A lower bound worked in full for nitrososilylene (HSiNO), (4e, 3o)

The model geometry is planar Cs, with these bond lengths in Å: Si–N 1.68; N–O 1.16; Si–H 1.43. Angles: Si–N–O 180°, H–Si–N 91°. H is the Coulomb Hamiltonian of 4 electrons in the 3 natural orbitals of a ¹A′ CASSCF/def2-SVP solution, with 13 inner orbitals (12 a′, 1 a″) kept full.

Orbitals (Cs labels; main atomic weights):
1 (a″): O 2pπ
2 (a″): mixed π; N 2p 65%, Si 3p 27%
3 (a″): π*(Si–N); Si 3p 63%, N 2p 23%

With E_pq = Σ_σ a†_pσ a_qσ, and leaving out the constant energy of the nuclei and inner orbitals, H = Σ h_pq E_pq + ½ Σ (pq|rs)(E_pq E_rs − δ_qr E_ps). The integrals below, rounded to whole millihartrees (mEh), define this finite model, whose lower bounds say nothing about the continuum. Those not related to them by permutation symmetry are zero.
h₁₁ = −2108, h₂₂ = −1603, h₃₃ = −1117, h₁₂ = −112, h₁₃ = 14, h₂₃ = −358
(11|11) = 735, (22|22) = 487, (33|33) = 415, (11|22) = 375, (11|33) = 320, (22|33) = 430
(12|12) = 48, (13|13) = 38, (23|23) = 132
(11|12) = −69, (11|13) = −77, (11|23) = 134, (12|13) = 41, (12|22) = 59, (12|23) = 29, (12|33) = 47, (13|22) = 44, (13|23) = 19, (13|33) = 42, (22|23) = 122, (23|33) = 79

Enclose its lowest singlet energy E by a trial state and a certificate short enough to check.

Energy bounds are rounded outwards (lower ones down, upper ones up), and floors on eigenvalues are rounded down. Gaps come from the printed energies.

The determinant Φ with occupations |220⟩ has E₀ = 2h₁₁ + 2h₂₂ + (11|11) + (22|22) + 4(11|22) − 2(12|12) = −4796. These orthogonal functions have its spin:
E₃₂²Φ/2, with coupling to Φ (23|23) = 132, lies −2h₂₂ + 2h₃₃ − (22|22) + (33|33) − 4(11|22) + 4(11|33) + 2(12|12) − 2(13|13) = 700 above it
E₃₁²Φ/2, with coupling to Φ (13|13) = 38, lies −2h₁₁ + 2h₃₃ − (11|11) + (33|33) − 4(11|22) + 4(22|33) + 2(12|12) − 2(23|23) = 1714 above it
On Φ and these, H − E₀ has the lower triangle [0; 132, 700; 38, 48, 1714]. The coefficients 1, −0.18, −0.02 give E ≤ −4796 − 25.3288/1.0328 ≤ −4820.52. Full CI, which is numerically exact, gives E ≤ −4820.549, so the correlation energy E₀ − E is 24.549 mEh.

On 4 electrons, H is a sum over pairs of K = (h + h′)/3 + v, where h and h′ act on the pair's two electrons and v is their repulsion. A singlet has on average 3 singlet and 3 triplet pairs. Each costs at least K's lowest eigenvalue for its spin (the D condition). The normalized pair 11 has 2×(−2108)/3 + 735 = −670.3, and 12 has (−2108 − 1603)/3 + 375 ± 48. Here are K's blocks, as rounded lower triangles, each with a floor on its eigenvalues that was proved by exact elimination.
Singlet 11, 12, 13, 22, 23, 33: [−670.3; −150.4, −814.0; −102.3, 55.7, −717.0; 48.0, 30.6, 41.0, −581.7; 58.0, 77.7, 28.7, 3.8, −344.7; 38.0, 26.9, 66.0, 132.0, −57.0, −329.7] ≥ −937.2
Triplet 12, 13, 23: [−910.0; −26.3, −793.0; −19.7, −9.3, −608.7] ≥ −917.2
So E ≥ −3×937.2 − 3×917.2 = −5563.2, a gap of 3025% of the correlation energy.

Holes give the Q condition. The full shell has the Fock elements F₁₁ = −2108 + 735 + 2×375 − 48 + 2×320 − 38 = −69, F₂₂ = −1603 + 487 + 2×375 − 48 + 2×430 − 132 = 314, F₃₃ = −1117 + 415 + 2×320 − 38 + 2×430 − 132 = 628, F₁₂ = −47, F₁₃ = 38 and F₂₃ = 70, and the energy tr(h + F) = −3955. Its 2 holes have −F for h and the same repulsion, and form one singlet pair.
Singlet 11, 12, 13, 22, 23, 33: [873.00; −31.11, 178.00; −162.63, 105.00, −201.00; 48.00, 149.91, 41.01, −141.00; 57.98, 35.00, 113.00, 73.54, −380.00; 38.00, 26.87, 5.66, 132.00, 12.73, −841.00] ≥ −865.55
So E ≥ −3955 − 865.55 = −4820.55, which is exact but for rounding, since any state of one pair is allowed.